Stability against breakup of an exciton on a neutral donor with hole mass 2 and electron masses 3 and 1 in a plane

Four point charges move in a continuous plane, with H = Σ pᵢ²/2mᵢ + Σᵢ<ⱼ qᵢqⱼ/rᵢⱼ and ħ = 1. Particles 1 to 4 have charges +1, −1, +1, −1 and masses ∞, 3, 2, 1. E is the bottom of the spectrum. Labels such as 12 name groups of particles. Is there a bound state, and by how much?

All bounds are rounded outwards (lower ones down, upper ones up), with T and the required −V rounded up. Percentages come from the printed numbers and, except the first trial function's, are rounded down.

By the HVZ theorem the continuum starts at the lowest breakup into two fragments. A trial energy proves binding only against lower bounds on those. A fragment with no attraction counts as 0, and a pair with attraction −g/r and ν = 1/mᵢ + 1/mⱼ has −2g²/ν. Triples are bounded below by a verified local energy (Barta) or by their pairs. Upper bounds come from Gaussians or from their own breakups. Rounded outwards:
12: g = 1, ν = 1/3, energy −6
14: g = 1, ν = 1, energy −2
23: g = 1, ν = 5/6, energy −2.4
34: g = 1, ν = 1.5, energy [−1.3334, −1.3333]
123: [−6.0156, −6.0000], not shown to be below its pair 12
124: [−6.0151, −6.0000], not shown to be below its pair 12
134: [−2.0811, −2.0655], at least 3.2% below its pair 14
234: [−2.4128, −2.4032], at least 0.13% below its pair 23

The breakups are:
fragments | their charges | energy
12 + 34 | 0, 0 | [−7.3334, −7.3333]
124 + 3 | −1, +1 | [−6.0151, −6.0000]
123 + 4 | +1, −1 | [−6.0156, −6.0000]
14 + 23 | 0, 0 | −4.4
234 + 1 | −1, +1 | [−2.4128, −2.4032]
134 + 2 | +1, −1 | [−2.0811, −2.0655]
13 + 24 | +2, −2 | 0
The lowest is 12 + 34.

A first trial function is exp(−Σ aᵢⱼrᵢⱼ²), with a₁₂ = 14, a₁₄ = 0.011, a₂₃ = 0.015, a₃₄ = 0.69 and the rest zero. Its kinetic energy is Σaν ≈ (14 × 1/3 + 0.011 × 1 + 0.015 × 5/6 + 0.69 × 1.5) ≈ 5.73. Each ⟨1/r⟩ is √(2π/Ω), where Ω is the pair's resistance in a network of conductances aᵢⱼ: Ω₁₂ = 0.07140, Ω₁₃ = 38.74, Ω₁₄ = 38.96, Ω₂₃ = 38.73, Ω₂₄ = 38.95, Ω₃₄ = 1.436. The potential energy is −9.381 + 0.4027 − 0.4016 − 0.4028 + 0.4016 − 2.092 ≈ −11.47. The total, about −5.74, is 22% short of −7.3334.

Sums of such Gaussians, with every aᵢⱼ locally optimized as a random search adds terms, under a growing cap on their widths, give in ball arithmetic the upper bounds U. Margins are relative, and rounded down.
Gaussians | U | margin below −7.3334 | seconds
1 | −5.75 | −21.6% | 0.08
3 | −6.94 | −5.37% | 0.3
8 | −7.28 | −0.729% | 0.6
20 | −7.3291 | −0.0587% | 1.3
60 | −7.3612 | 0.379% | 2.8
200 | −7.3662 | 0.447% | 12

U first passes −7.3334 with 60 Gaussians. The system is bound, by at least 0.0328. A separate splitting of H into triples gives E ≥ −8.002, so the binding energy is at most 0.669.

In the last trial state (⟨1/r⟩ is rounded so as to raise the energy, and ⟨r⟩ is uncertified):
pairs | qᵢqⱼ | ⟨1/r⟩ | ⟨r⟩ | ⟨r⟩ of the pair alone
12 | −1 | 11.784 | 0.172 | 0.167
13 | +1 | 1.2504 | 1.55 | –
14 | −1 | 1.3288 | 1.61 | 0.500
23 | −1 | 1.4035 | 1.55 | 0.417
24 | +1 | 1.1996 | 1.62 | –
34 | −1 | 2.6653 | 0.745 | 0.750
Its potential energy is thus V ≤ −14.731, and its kinetic energy is found to be T ≤ 17.538/m₂ + 1.0899/m₃ + 0.97547/m₄. For other masses the same state, best dilated, gives E ≤ −V²/(4T). That proves binding if it's below each breakup whose fragments don't have opposite charges, since a 1/r tail binds any that do. For example:
change | T | E ≤ | those breakups ≥ | verdict
m₂ × 0.5 | 13.213 | −4.105 | −4.334 (12 + 34) | undecided
m₂ × 0.9 | 8.0160 | −6.767 | −6.734 (12 + 34) | bound
m₂ × 1.1 | 6.8350 | −7.937 | −7.934 (12 + 34) | bound
m₂ × 2 | 4.4435 | −12.208 | −13.334 (12 + 34) | undecided
m₃ × 0.5 | 7.9114 | −6.857 | −7.000 (12 + 34) | undecided
m₃ × 0.9 | 7.4270 | −7.304 | −7.286 (12 + 34) | bound
m₃ × 1.1 | 7.3169 | −7.414 | −7.375 (12 + 34) | bound
m₃ × 2 | 7.0940 | −7.647 | −7.600 (12 + 34) | bound
m₄ × 0.5 | 8.3419 | −6.503 | −6.800 (12 + 34) | undecided
m₄ × 0.9 | 7.4749 | −7.257 | −7.242 (12 + 34) | bound
m₄ × 1.1 | 7.2778 | −7.454 | −7.420 (12 + 34) | bound
m₄ × 2 | 6.8787 | −7.886 | −8.000 (12 + 34) | undecided
At the original masses it's enough that −V ≥ 14.700 > √(4 × 7.3665 × 7.3334). The repulsions add up to at most 2.450 and can only raise thresholds, so they could all be 1.2% stronger.